Orientation of ClCN in 40 kV/cm and 60 GW/cm²

Treat ClCN as a rigid linear rotor with B = 6 GHz. A static field of 40 kV/cm acts on its dipole of 2.98 D, and a nonresonant laser of 60 GW/cm², polarized along that field, acts on its polarizability anisotropy of 3.4 Å³ (B3LYP/def2-TZVPPD). The coupling is 0.5034 GHz per D·kV/cm and 0.3163 GHz per Å³·GW/cm². In units of B, rounded, with constants dropped and nuclear spin ignored,

H = J² − 10 cos θ − 10.8 cos²θ,

where θ is the angle between axis and field. The angular momentum J has projection M = 0 on the field. Bound the lowest energy E in this sector, and its ⟨cos θ⟩. All claims are about this model, not about experiment.

Bounds, including derived ones and the tabulated min U and max U, are rounded outwards (lower ones down, upper ones up). Slacks come from the printed numbers.

Put c = cos θ and write the state's θ dependence as f(c). Then H takes f to −(1 − c²)f″ + 2cf′ + (−10c − 10.8c²)f. Dropping the derivatives gives E ≥ −20.80, from c = 1. The field-free state f = 1 has ⟨c⟩ = 0 and ⟨c²⟩ = 1/3, so E ≤ −3.60.

For f = exp(∫W dc) the local energy is

U = −10c − 10.8c² + 2cW − (1 − c²)(W′ + W²),

and Barta's inequalities put E between its least and greatest values on [−1, 1]. The least is concave in W, so finding a good polynomial W is a convex problem.

W = 3.53 gives U = −12.4609 − 2.94c + 1.6609c², with minimum −13.7619 at c = 0.89.

W = 3.6578 − 0.1242c gives U ≈ −13.255301 − 1.775802c + 2.191475c² − 0.908598c³ + 0.015426c⁴, with minima −13.73290 at c = 0.74 and −13.73280 at c = 1.

W = 3.72118 − 0.2561c + 0.0707c² gives U ≈ −13.5910806 − 0.7930516c + 1.6871185c² − 1.5869759c³ + 0.5867636c⁴ − 0.0362125c⁵ + 0.0049985c⁶, with minima −13.728943 at c = 0.56 and −13.728955 at c = 0.93.

In the table, Ritz's upper bound uses a polynomial f of one degree more than W. Degree 25 gives E ≤ −13.72823247, which is 10.1 below the field-free state's energy. Slack is the distance from min U up to that bound, relative to 10.1. The moments are those of the dual optimum, an uncertified distribution on the lowest points of U.

degree of W | min U | slack | max U | Ritz | ⟨c⟩ | ⟨c²⟩ | time
0 | −13.762 | 0.33% | −7.8 | −9.8 | 0.868 | 0.754 | 40 ms
1 | −13.7330 | 0.047% | −8.3 | −12.6 | 0.861 | 0.758 | 60 ms
2 | −13.72896 | 0.0072% | −8.8 | −13.49 | 0.860 | 0.759 | 80 ms
3 | −13.72841 | 0.0018% | −9.4 | −13.693 | 0.860 | 0.759 | 100 ms
5 | −13.728247 | 0.00014% | −10.4 | −13.72797 | 0.860 | 0.759 | 200 ms
7 | −13.7282347 | 2.2×10⁻⁵% | −11.4 | −13.72823189 | 0.860 | 0.759 | 300 ms

The state of degree 25 has ⟨c⟩ = 0.860 and ⟨c²⟩ = 0.759. Altogether −13.7282347 ≤ E ≤ −13.72823247, or about −82.37 GHz for ClCN. Barta's lower bound is closer than Ritz's upper one at degree 0, 1, 2, 3 and 5. The constant W = 10/2 would make U flat, and the bound exact, if the cos²θ coupling were W² ≈ 25.0 in place of 10.8.

E is concave in the coupling x = 10 of cos θ, with slope −⟨cos θ⟩. Lower bounds on either side (each from its own W), with the Ritz bound at x (rounded up), therefore enclose the slope. W of degree 0 gives E ≥ −11.169 at x = 7 and E ≥ −16.378 at 13, so (−11.169 + 13.728)/3 ≤ ⟨cos θ⟩ ≤ (−13.728 + 16.378)/3, or 0.853 ≤ ⟨cos θ⟩ ≤ 0.884. W of degree 1 gives E ≥ −11.164 at x = 7 and E ≥ −16.329 at 13, so (−11.164 + 13.728)/3 ≤ ⟨cos θ⟩ ≤ (−13.728 + 16.329)/3, or 0.854 ≤ ⟨cos θ⟩ ≤ 0.867. W of degree 7 gives E ≥ −13.7024283 at x = 9.97 and E ≥ −13.7540438 at 10.03, so (−13.7024283 + 13.7282324)/0.03 ≤ ⟨cos θ⟩ ≤ (−13.7282324 + 13.7540438)/0.03, or 0.86013 ≤ ⟨cos θ⟩ ≤ 0.86038. The mean dipole of ClCN along the field is between 2.56318 and 2.56394 D.

Gaps and ratios use the printed bounds unless stated. Intermediate decimals and uncertified values are each rounded from full precision. The final lower bound is the table's at degree 7.